Bounds on the strength of the ¹Ag → ¹Bu line of 2,2′-bithiophene

2,2′-Bithiophene, C₈H₆S₂, has the SMILES c1csc(-c2cccs2)c1, whose order numbers its heavy atoms. It is held planar, with these (y, z) in Å and their images under (y, z) → (−y, −z): C1 (0.79, 2.93), C2 (−0.57, 3.13), S3 (−1.41, 1.66), C4 (0.02, 0.72), C6 (−1.13, −1.55). Hydrogens lie on the outer bisectors, with C–H = 1.09 Å. Ĥ is the Coulomb Hamiltonian of 8 of its 12 valence π electrons (78 electrons in all are frozen) in 8 orbitals: π₃² π₄² π₅² π₆² of Hartree–Fock (RHF) in 6-31G, and the 4 virtual π combinations closest to the STO-3G space. Its rounded integrals define a finite-basis problem, not the continuum one. Energies are in mEh, with totals counted from E(RHF) = −1101.212 Eh. The Fock levels are π₃ −384 (20% each on C2 and C8), π₄ −358 (26% each on S3 and S9), π₅ −350 (26% each on S3 and S9), π₆ −281 (18% each on C2 and C8), π₇ 145, π₈ 255 (18% each on C2 and C8), π₉ 324 (22% each on C1 and C7) and π₁₀ 384 (20% each on C4 and C5). Percentages are uncertified weights of orbitals on atoms and, below, of vectors in excitations i → a of the RHF determinant (only the largest are listed). The active orbitals are then relaxed to minimize the mean energy of the two states below (CASSCF), and keep their names.

ψ₀ is the lowest of 900 ¹Ag states and ψ₁ the lowest of 864 ¹Bu states (in C₂h), ω above it. Bound T = |⟨ψ₁|Σy|ψ₀⟩|, with the sum over electrons, in bohr, and this component's oscillator strength f = ⅔ωT² (ω in Eh), given sharp floors under the next level of each symmetry. The trial pairs φ₀, φ₁ start from the determinant with RHF's occupations and its best combination of single excitations (rank 0/1), and are improved by the Ritz method in their Krylov spaces. Bounds are rounded outwards. Widths are taken from the printed bounds; other table entries, intermediate steps and diagnostics use unrounded values.

As an exception, the bounds on f come from the printed ones on T and ω. The sines s₀ and s₁ and the margin e are rounded up, and the percentage after “at least” down.

ψ₁ is 73% π₆ → π₇, 8.3% π₄ → π₇ and 4.5% π₆ → π₉. The second levels, rounded down and proved by untimed Cholesky factorizations, are β = 158 for ¹Ag (32% π₆² → π₇²) and 181 for ¹Bu (43% π₄ → π₇). Filling the highest eigenvalues of y in these orbitals, 2.05, 1.96, 1.15 and 0.57, with 8 electrons gives ‖Σy‖ ≤ 11.5.

A trial state with mean energy E and spread σ is within an angle tan θ ≤ σ/(β − E) of its target; call the resulting sines s₀ and s₁. Let t = |⟨φ₁|Σy|φ₀⟩|, and let Δ_j = √(‖Σy φ_j‖² − t²) be the size of whatever else the operator makes of φ_j. Splitting each ψ along and across its φ, Cauchy–Schwarz puts T within e = s₁Δ₀ + s₀Δ₁ + s₀s₁‖Σy‖ of t cos θ₀ cos θ₁.

At Krylov 24, tan θ₀ ≤ 0.0003135/(158 + 64.7299) and tan θ₁ ≤ 0.1852/(181 − 153.0030), so s₀ = 1.41×10⁻⁶ and s₁ = 0.00662. There t = 0.4313, Δ₀ = 3.04 (29% π₄ → π₇ and 21% π₆ → π₉) and Δ₁ = 2.88 (23% π₅ π₆ → π₇ π₈ and 17% π₄ π₆ → π₇²). So e = 0.00662×3.04 + 1.41×10⁻⁶×2.88 + 1.41×10⁻⁶×0.00662×11.5 ≈ 0.0202, and T lies between 1.0000×0.4313 − e and 0.4313 + e, in [0.411, 0.452]. Temple's corrections σ²/(β − E) are 0 and 0.00123, which put ω in [217.731, 217.733] about E₁ − E₀ = 217.7328.
trial pair | dimensions | ms | t | Δ₀ | Δ₁ | s₀ | s₁ | T | ω | f
rank 0/1 | 1/8 | 0.2 | 0.2631 | 3.77 | 3.33 | no bound, as E > β | – | – | – | –
Krylov 2 | 2/2 | 2 | 0.2647 | 3.16 | 2.93 | 0.378 | 0.970 | [0, 8.7] | [−50, 255] | ≤ 13
Krylov 4 | 4/4 | 3 | 0.2570 | 3.05 | 2.87 | 0.110 | 0.751 | [0, 3.9] | [187, 223] | [0, 2.3]
Krylov 6 | 6/6 | 5 | 0.2566 | 3.07 | 2.89 | 0.0370 | 0.525 | [0, 2.2] | [209, 220] | [0, 0.71]
Krylov 8 | 8/8 | 6 | 0.2739 | 3.06 | 2.89 | 0.0141 | 0.475 | [0, 1.9] | [211.0, 219.0] | [0, 0.53]
Krylov 12 | 12/12 | 9 | 0.3668 | 3.05 | 2.88 | 0.00185 | 0.355 | [0, 1.5] | [214.1, 218.2] | [0, 0.33]
Krylov 16 | 16/16 | 11 | 0.4291 | 3.04 | 2.88 | 0.000131 | 0.165 | [0, 0.93] | [217.00, 217.79] | [0, 0.13]
Krylov 24 | 24/24 | 17 | 0.4313 | 3.04 | 2.88 | 1.41×10⁻⁶ | 0.00662 | [0.411, 0.452] | [217.731, 217.733] | [0.0245, 0.0297]

At Krylov 24, 99.98% of e comes from the upper state's angle alone; the upper state is 28 below its β, and the lower one 223. T's interval, of first order in the errors, is 9.5% of its middle wide, while ω's, of second order, is 0.00092%. This space has no diffuse or outer correlating orbitals, so the real line can lie far from the model's. The starting pair gives f = 0.00936, at least 61% too low.